Temple and Schur bounds for Fe₄ as a sulfide-bridged chain

Site 1 is Fe²⁺ (s = 2); sites 2, 3, 4 are Fe³⁺ (s = 5/2). H = Σ J Sᵢ·Sⱼ over 3 bonds (model values, cm⁻¹):
J = 400 on 2–3
J = 350 on 3–4
J = 220 on 1–2
Bound E(S), the lowest energy of total spin S, and find the ground state's spin.

Bounds are rounded outwards (lower ones down, upper ones up), and the squared elements w and the terms of Schur's sum are rounded up. Errors and differences come from the printed numbers.

With S(…) summing spins, H is H₀ = 350 S(2,4)·S₃ plus V = 220 S₁·S₂ + 50 S₂·S₃. If S(2,4) and S(2,3,4) have spins a and b, H₀ has Kambe's levels ε = −175 a(a+1) + 175 b(b+1) − 1531.25. Piece by piece,
  50 S₂·S(1,3) ≥ −50×(5/2)×(9/2 + 1) = −687.5
  170 S₁·S₂ ≥ −170×2×(5/2 + 1) = −1190
Pairs in several pieces get their full J: 170 + 50 = 220 on 1–2. So V ≥ −687.5 − 1190 = −1877.5.

By Weyl, a sector's nth level is at least its nth ε − 1877.5; ρ is this bound for n = 2. Its first Kambe state has ⟨H⟩ = η ≥ E, where each bond of V adds J × projection factors × the dot product of the groups it joins. V's squared elements w to other states follow from 6j symbols, and only nonzero ones are listed. Temple gives E ≥ η − Σw/(ρ − η) if η < ρ. The Schur complement gives E ≥ L if L < ρ and Σ w/(ε − 1877.5 − L) ≤ η − L.

S = 1/2, 10 multiplets: (a, b) = (5, 5/2) at ε = −5250, (4, 3/2) at −4375, (4, 5/2) at −3500, (3, 3/2) at −2975, …
  η = −5250 + 220×(6/7)×(−7) + 50×(1/2)×(−15) = −6945, and ρ = −6252.5.
  To (4, 3/2) at −4375: w = 220²×11/18 < 29578
  To (4, 5/2) at −3500: w = (4×220 − 5×50)²×11/144 < 30319
  Temple: E ≥ −6945 − 59897/692.5 ≥ −7031.5.
  Schur: L = −7003.1 works, as 29578/750.6 + 30319/1625.6 ≤ 39.41 + 18.66 = 58.07 ≤ 58.1.

S = 3/2, 17 multiplets: (a, b) = (5, 5/2) at ε = −5250, (4, 3/2) at −4375, (5, 7/2) at −4025, (3, 1/2) at −3500, …
  η = −5250 + 220×(6/7)×(−11/2) + 50×(1/2)×(−15) = −46635/7, between −6662.15 and −6662.14, and ρ = −6252.5.
  To (4, 3/2) at −4375: w = 220²×77/36 < 103523
  To (5, 7/2) at −4025: w = 220²×45/49 < 44449
  To (4, 5/2) at −3500: w = (22×220 − 35×50)²×11/7056 < 14886
  To (4, 7/2) at −2275: w = 220²×5/441 < 548.8
  Temple: E ≥ −6662.15 − 163406.8/409.64 ≥ −7061.1.
  Schur: L = −6882.1 works, as 103523/629.6 + 44449/979.6 + 14886/1504.6 + 548.8/2729.6 ≤ 164.43 + 45.38 + 9.9 + 0.21 = 219.92 ≤ 219.95.

S = 5/2, 21 multiplets: (a, b) = (5, 5/2) at ε = −5250, (4, 3/2) at −4375, (5, 7/2) at −4025, (3, 1/2) at −3500, …
  η = −5250 + 220×(6/7)×(−3) + 50×(1/2)×(−15) = −43335/7, between −6190.72 and −6190.71, and ρ = −6252.5.
  To (4, 3/2) at −4375: w = 220²×11/3 < 177467
  To (5, 7/2) at −4025: w = 220²×405/196 < 100011
  To (4, 5/2) at −3500: w = (12×220 − 35×50)²×11/7056 < 1235
  To (4, 7/2) at −2275: w = 220²×5/196 < 1235
  Temple fails, as η ≥ ρ.
  Schur: L = −6707 works, as 177467/454.5 + 100011/804.5 + 1235/1329.5 + 1235/2554.5 ≤ 390.47 + 124.32 + 0.93 + 0.49 = 516.21 ≤ 516.28.

S = 7/2, 22 multiplets: (a, b) = (5, 5/2) at ε = −5250, (4, 3/2) at −4375, (5, 7/2) at −4025, (4, 5/2) at −3500, …
  η = −5250 + 220×(6/7)×(1/2) + 50×(1/2)×(−15) = −38715/7, between −5530.72 and −5530.71, and ρ = −6252.5.
  To (4, 3/2) at −4375: w = 220²×11/3 < 177467
  To (5, 7/2) at −4025: w = 220²×1125/392 < 138904
  To (4, 5/2) at −3500: w = (2×220 + 35×50)²×11/7056 < 7477
  To (4, 7/2) at −2275: w = 220²×125/3528 < 1715
  Temple fails, as η ≥ ρ.
  Schur: L = −6497.2 works, as 177467/244.7 + 138904/594.7 + 7477/1119.7 + 1715/2344.7 ≤ 725.25 + 233.57 + 6.68 + 0.74 = 966.24 ≤ 966.48.

Diagonalization certifies −6978.918 ≤ E(1/2) ≤ −6978.917. Errors from that upper end, relative to η − E ≈ −6945 + 6978.917 = 33.917, with Schur and Ritz keeping the lowest Kambe states exactly:
  Weyl: ≥ −7127.5 (438%)
  Temple: ≥ −7031.5 (155%)
  1 state: ≥ −7003.1 (71%), ≤ −6945 (100%)
  2 states: ≥ −6983.4 (13%), ≤ −6967.9 (32%)
  3 states: ≥ −6979.53 (1.8%), ≤ −6977.8 (3.3%)
  5 states: ≥ −6978.929 (0.035%), ≤ −6978.896 (0.062%)
Second-order perturbation theory, −6945 − 29578/875 − 30319/1750 ≈ −6996.1, is too low by 51% of η − E.

For other spins Weyl gives E(9/2) ≥ −7127.5 from (5, 5/2), E(11/2) ≥ −5902.5 from (5, 7/2), E(13/2) ≥ −4327.5 from (5, 9/2), and no less for the rest. Schur improves that to E(9/2) ≥ −6002.3. So S = 1/2 is lowest, by between −6882.1 + 6978.917 = 96.817 and −6662.14 + 6978.918 = 316.778 cm⁻¹.